Order of two Bloch levels at k = (1/2, 0, 1/2) in a body-centred tetragonal lattice with space group I4₁/a

A particle in the infinite continuum has H = −∇² + V, with

V = −1.5 C₁ + 4 C₂
C₁ = cos 2x − cos 2y
C₂ = sin(2x + y) sin z − cos(x − 2y) cos z

The coordinates are the phases bᵢ·r of the conventional cell's reciprocal basis, so ∇² = ∂x² + ∂y² + 1.5∂z², with energies in units of ħ²b₁²/2m. Reciprocal vectors G = (h, j, l) have integer entries with h + j + l even, and |G|² = h² + j² + 1.5l².

At Bloch vector k = (1/2, 0, 1/2), sector A is even under (x, y, z) → (−x, −y, −z). Sector B is odd under (−x, −y, −z). Bound their lowest levels, E_A and E_B, and Δ = E_B − E_A.

Bounds and percentage ranges are rounded outwards (lower limits down, upper ones up), and each term in a sum's upper bound is rounded up. Percentages, and bounds on Δ for this V, come from the printed numbers.

Term by term V ≥ −(1.5×2 + 4×2) = −11, and subdividing the cell proves V ≥ v = −8.66.

Sector A has symmetrized waves of kinetic energy 0.625, 1.625, 1.625, …, of which twelve are needed.

function | kinetic energy t | mean square
f₁ = cos(x/2 + z/2) | 0.625 | 1/2
f₂ = cos(3x/2 − z/2) | 2.625 | 1/2
f₃ = cos(3x/2 + y + z/2) | 3.625 | 1/2
f₄ = cos(x/2 + 2y + z/2) | 4.625 | 1/2
f₅ = cos(x/2 − 2y + z/2) | 4.625 | 1/2
f₆ = cos(5x/2 + z/2) | 6.625 | 1/2
f₇ = cos(3x/2 + y − 3z/2) | 6.625 | 1/2
f₈ = cos(3x/2 − 2y − z/2) | 6.625 | 1/2
f₉ = cos(5x/2 + y − z/2) | 7.625 | 1/2
f₁₀ = cos(x/2 − 2y − 3z/2) | 7.625 | 1/2
f₁₁ = cos(3x/2 − 2y + 3z/2) | 9.625 | 1/2
f₁₂ = cos(5x/2 + y + 3z/2) | 10.625 | 1/2

C₁f₁ = (1/2) f₂ − (1/2) f₄ − (1/2) f₅ + (1/2) f₆
C₂f₁ = −(1/4) f₃ − (1/4) f₅ + (1/4) f₇ − (1/4) f₈ + (1/4) f₉ − (1/4) f₁₀ − (1/4) f₁₁ − (1/4) f₁₂
Vf₁ = −0.75 f₂ − f₃ + 0.75 f₄ − 0.25 f₅ − 0.75 f₆ + f₇ − f₈ + f₉ − f₁₀ − f₁₁ − f₁₂

So f₁ has energy θ = 0.625, and squared couplings (after normalization) w₂ = 0.75² = 0.5625, w₃ = 1² = 1, w₄ = 0.75² = 0.5625, w₅ = 0.25² = 0.0625, w₆ = 0.75² = 0.5625, w₇ = 1² = 1, w₈ = 1² = 1, w₉ = 1² = 1, w₁₀ = 1² = 1, w₁₁ = 1² = 1 and w₁₂ = 1² = 1. W = V − v is nonnegative with mean 8.66 in f₁, so Cauchy–Schwarz gives W ≥ |Wf₁⟩⟨Wf₁|/⟨f₁, Wf₁⟩ (Aronszajn). This rank-one term lifts the lowest level of −∇² + v from −8.035 to at least E, for any E between that and the next level, −7.035, at which Σ w/(t + v − E) ≤ 8.66²/(E + 8.035) − 8.66. At E = −7.04 the left side is 0.5625/1.005 + 1/2.005 + 0.625/3.005 + 2.5625/5.005 + 2/6.005 + 1/8.005 + 1/9.005 ≤ 0.560 + 0.499 + 0.208 + 0.512 + 0.334 + 0.125 + 0.112 = 2.350 and the right is at least 66.712, so E_A ≥ −7.04. V averages 0 in f₃, so f₁ + u f₃ has energy (0.625 − 2 u + 3.625 u²)/(1 + u²), and u = 0.3 gives E_A ≤ 0.33.

Sector B starts at t = 0.625, 1.625, 1.625, …, of which twelve are needed.

function | t | mean square
g₁ = sin(x/2 + z/2) | 0.625 | 1/2
g₂ = sin(3x/2 − z/2) | 2.625 | 1/2
g₃ = sin(3x/2 + y + z/2) | 3.625 | 1/2
g₄ = sin(x/2 + 2y + z/2) | 4.625 | 1/2
g₅ = sin(x/2 − 2y + z/2) | 4.625 | 1/2
g₆ = sin(5x/2 + z/2) | 6.625 | 1/2
g₇ = sin(3x/2 + y − 3z/2) | 6.625 | 1/2
g₈ = sin(3x/2 − 2y − z/2) | 6.625 | 1/2
g₉ = sin(5x/2 + y − z/2) | 7.625 | 1/2
g₁₀ = sin(x/2 − 2y − 3z/2) | 7.625 | 1/2
g₁₁ = sin(3x/2 − 2y + 3z/2) | 9.625 | 1/2
g₁₂ = sin(5x/2 + y + 3z/2) | 10.625 | 1/2

C₁g₁ = −(1/2) g₂ − (1/2) g₄ − (1/2) g₅ + (1/2) g₆
C₂g₁ = (1/4) g₃ + (1/4) g₅ − (1/4) g₇ − (1/4) g₈ + (1/4) g₉ + (1/4) g₁₀ − (1/4) g₁₁ − (1/4) g₁₂
Vg₁ = 0.75 g₂ + g₃ + 0.75 g₄ + 1.75 g₅ − 0.75 g₆ − g₇ − g₈ + g₉ + g₁₀ − g₁₁ − g₁₂

Here θ = 0.625, and w₂ = 0.75² = 0.5625, w₃ = 1² = 1, w₄ = 0.75² = 0.5625, w₅ = 1.75² = 3.0625, w₆ = 0.75² = 0.5625, w₇ = 1² = 1, w₈ = 1² = 1, w₉ = 1² = 1, w₁₀ = 1² = 1, w₁₁ = 1² = 1 and w₁₂ = 1² = 1. Now W has mean 8.66, and E = −7.04 lies between −8.035 and −7.035. The sum is 0.5625/1.005 + 1/2.005 + 3.625/3.005 + 2.5625/5.005 + 2/6.005 + 1/8.005 + 1/9.005 ≤ 0.560 + 0.499 + 1.207 + 0.512 + 0.334 + 0.125 + 0.112 = 3.349, against 8.66²/0.995 − 8.66 ≥ 66.712, so E_B ≥ −7.04. V averages 0 in g₅, so g₁ + u g₅ has energy (0.625 + 3.5 u + 4.625 u²)/(1 + u²), and u = −0.38 gives E_B ≤ −0.03.

So far −7.37 ≤ Δ ≤ 7.01, which leaves the order open. Now let P project on a sector's n functions of least kinetic energy, listed above or not. Ritz's upper bound ignores the rest. Schur's lower bound keeps the couplings to them, but lowers V to −8.66 among them. Aronszajn's lowers W = V + 8.66 ≥ 0 to WP(PWP)⁻¹PW, and also bounds the second level, which Temple's inequality needs.

sector | n | Ritz (upper) | Schur | Aronszajn | Temple | (upper − best lower)/splitting | time
A | 1 | 0.63 | −7.04 | −7.04 | no bound | 8868% | 4 ms
A | 3 | 0.23 | −6.40 | −6.08 | no bound | 7295% | 4 ms
A | 7 | −0.50 | −4.69 | −4.17 | no bound | 4243% | 5 ms
A | 17 | −0.82 | −3.07 | −2.56 | no bound | 2012% | 6 ms
A | 41 | −1.47 | −1.83 | −1.77 | −4.59 | 347% | 10 ms
A | 91 | −1.634 | −1.658 | −1.656 | −2.030 | 25% | 25 ms
A | 202 | −1.65034 | −1.65096 | −1.65093 | −1.66904 | 0.68% | 0.1 s
A | 280 | −1.650762 | −1.650853 | −1.650850 | −1.654272 | 0.10% | 0.2 s
B | 1 | 0.63 | −7.04 | −7.04 | no bound | 8868% | 4 ms
B | 3 | 0.63 | −6.37 | −6.08 | no bound | 7758% | 4 ms
B | 7 | −0.02 | −5.26 | −4.47 | no bound | 5145% | 5 ms
B | 17 | −1.17 | −2.87 | −2.57 | no bound | 1619% | 7 ms
B | 41 | −1.59 | −1.86 | −1.82 | −3.29 | 266% | 11 ms
B | 91 | −1.719 | −1.746 | −1.743 | −1.990 | 28% | 29 ms
B | 202 | −1.73678 | −1.73745 | −1.73742 | −1.75015 | 0.74% | 0.1 s
B | 280 | −1.737262 | −1.737338 | −1.737336 | −1.739216 | 0.086% | 0.2 s

Hence −0.086574 ≤ Δ ≤ −0.086412, and B is lower. The table's percentages take the splitting as 0.086493. Among all the levels at this k (uncertified), E_A is band 2 and E_B is band 1.

First-order perturbation theory gives Δ = 0, missing the splitting. Second order gives 0.625 − 0.5625/2 − 1/3 − 0.625/4 − 2.5625/6 − 2/7 − 1/9 − 1/10 ≈ −1.0697 for A, which is provably too high, by 671% to 673% of |Δ|. For B it gives 0.625 − 0.5625/2 − 1/3 − 3.625/4 − 2.5625/6 − 2/7 − 1/9 − 1/10 ≈ −1.8197, which is provably too low, by about 95% of |Δ|.

With λV in place of V, the two unrounded second-order sums predict Δ ≈ −0.75 λ².

λ | predicted | certified Δ
−1 | −0.750 | [−0.160, −0.159]
0.25 | −0.0469 | [−0.0528, −0.0527]
0.5 | −0.188 | [−0.173, −0.172]
1 | −0.750 | [−0.0866, −0.0864]
2 | −3.00 | [−0.0130, −0.0066]
4 | −12.0 | [−0.08, 0.08]